Temple's inequality for a quadratic-plus-quartic potential in four dimensions

(a) A particle in four dimensions has H = −∇² + V with V = r⁴/20 + r²/4 (ħ²/2m = 1). E₀ is its lowest energy. Enclose E₀ from the mean and variance of H in simple states, with a proved bound on the next level.
(b) E₀ is its lowest energy with angular momentum ℓ = 1. The rest is as in (a).

Bounds are rounded outwards (lower ones down, upper ones up), and energy variances are rounded up. Gaps and percentages come from the rounded numbers as printed.

(a) The ground state has no node, so work among radial states. Here ∇²ψ = ψ″ + 3ψ′/r, with weight r³.

Let E₁ be the next level in this sector. The harmonic potential V₀ = 9r²/16 has levels eₙ = (3/4)(4n + 4). Since
  V − V₀ + 1/2 = r⁴/20 − 5r²/16 + 1/2 = (1/20)(r² − 25/8)² + 3/256 ≥ 0
min–max gives E₁ ≥ 6 − 1/2 = 11/2.

If E₁ ≥ ρ, then (H − E₀)(H − ρ) ≥ 0, so a state of mean energy η < ρ and variance σ² gives Temple's bounds η − σ²/(ρ − η) ≤ E₀ ≤ η. Take ρ = 11/2.

For ψ = φ = e^(−5r²/12), (H − 10/3)ψ = (r⁴/20 − 4r²/9)φ. Averaging over the normalized φ², ⟨rⁿ⁺²⟩/⟨rⁿ⟩ = 3(n + 4)/5, so ⟨r²⟩ = 12/5, ⟨r⁴⟩ = 216/25, ⟨r⁶⟩ = 5184/125 and ⟨r⁸⟩ = 31104/125. Then
  (ψ, (H − 10/3)ψ) = ⟨r⁴/20 − 4r²/9⟩ = 54/125 − 16/15 = −238/375
  ‖(H − 10/3)ψ‖² = ⟨r⁸/400 − 2r⁶/45 + 16r⁴/81⟩ = 1944/3125 − 1152/625 + 128/75 = 4552/9375
so η = 10/3 − 238/375 = 1012/375 and σ² = 4552/9375 − (238/375)² < 0.0828. Thus E₀ ≥ 1012/375 − 0.0828/(11/2 − 1012/375) > 2.6691.

For ψ = (1 + r²/6)φ with φ = e^(−r²/2), (H − 3)ψ = (r⁶/120 − 3r⁴/40 + r²/12 − 1/3)φ. Averaging over the normalized φ², ⟨rⁿ⁺²⟩/⟨rⁿ⟩ = (n + 4)/2, so ⟨r²⟩ = 2, ⟨r⁴⟩ = 6, ⟨r⁶⟩ = 24, ⟨r⁸⟩ = 120, ⟨r¹⁰⟩ = 720 and ⟨r¹²⟩ = 5040. Then
  ‖ψ‖² = ⟨r⁴/36 + r²/3 + 1⟩ = 1/6 + 2/3 + 1 = 11/6
  (ψ, (H − 3)ψ) = ⟨r⁸/720 − r⁶/240 − 11r⁴/180 + r²/36 − 1/3⟩ = 1/6 − 1/10 − 11/30 + 1/18 − 1/3 = −26/45
  ‖(H − 3)ψ‖² = ⟨r¹²/14400 − r¹⁰/800 + 101r⁸/14400 − 13r⁶/720 + 41r⁴/720 − r²/18 + 1/9⟩ = 7/20 − 9/10 + 101/120 − 13/30 + 41/120 − 1/9 + 1/9 = 1/5
so η = 3 + (−26/45)/(11/6) = 443/165 and σ² = (1/5)/(11/6) − (52/165)² = 266/27225. Thus E₀ ≥ 443/165 − (266/27225)/(11/2 − 443/165) = 2491/929 > 2.6813.

So 2.6813 ≤ E₀ ≤ 2.6849, a gap of 0.13% of the zero-point energy. Numerically (uncertified) E₀ ≈ 2.68379. On the same scale the lower bounds 2.6691 and 2.6813 miss it by 0.55% and 0.093%, and the upper bounds 2.6987 and 2.6849 by 0.56% and 0.041%. Weinstein's η − σ, which is first order in σ, gives only E₀ ≥ 2.5860 for the last state.

(b) Writing ψ = rYf(r), with Y a spherical harmonic, makes f a radial function in 6 dimensions, with ∇²f = f″ + 5f′/r and weight r⁵.

The harmonic potential V₀ = 16r²/25 has levels eₙ = (4/5)(4n + 6). Since
  V − V₀ + 4/5 = r⁴/20 − 39r²/100 + 4/5 = (1/20)(r² − 4)² + r²/100 ≥ 0
min–max gives E₁ ≥ 8 − 4/5 = 36/5.

Take ρ = 36/5.

For f = φ = e^(−5r²/12), (H − 5)f = (r⁴/20 − 4r²/9)φ. Averaging over the normalized φ², ⟨rⁿ⁺²⟩/⟨rⁿ⟩ = 3(n + 6)/5, so ⟨r²⟩ = 18/5, ⟨r⁴⟩ = 432/25, ⟨r⁶⟩ = 2592/25 and ⟨r⁸⟩ = 93312/125. Then
  (f, (H − 5)f) = ⟨r⁴/20 − 4r²/9⟩ = 108/125 − 8/5 = −92/125
  ‖(H − 5)f‖² = ⟨r⁸/400 − 2r⁶/45 + 16r⁴/81⟩ = 5832/3125 − 576/125 + 256/75 = 6296/9375
so η = 5 − 92/125 = 533/125 and σ² = 6296/9375 − (92/125)² < 0.13. Thus E₀ ≥ 533/125 − 0.13/(36/5 − 533/125) > 4.219.

So 4.219 ≤ E₀ ≤ 4.264, a gap of 1.1% of the height above the bottom of the well. Numerically (uncertified) E₀ ≈ 4.2489. On the same scale the lower bound misses it by 0.70%, and the upper by 0.36%. Weinstein's η − σ, which is first order in σ, gives only E₀ ≥ 3.903 for this state.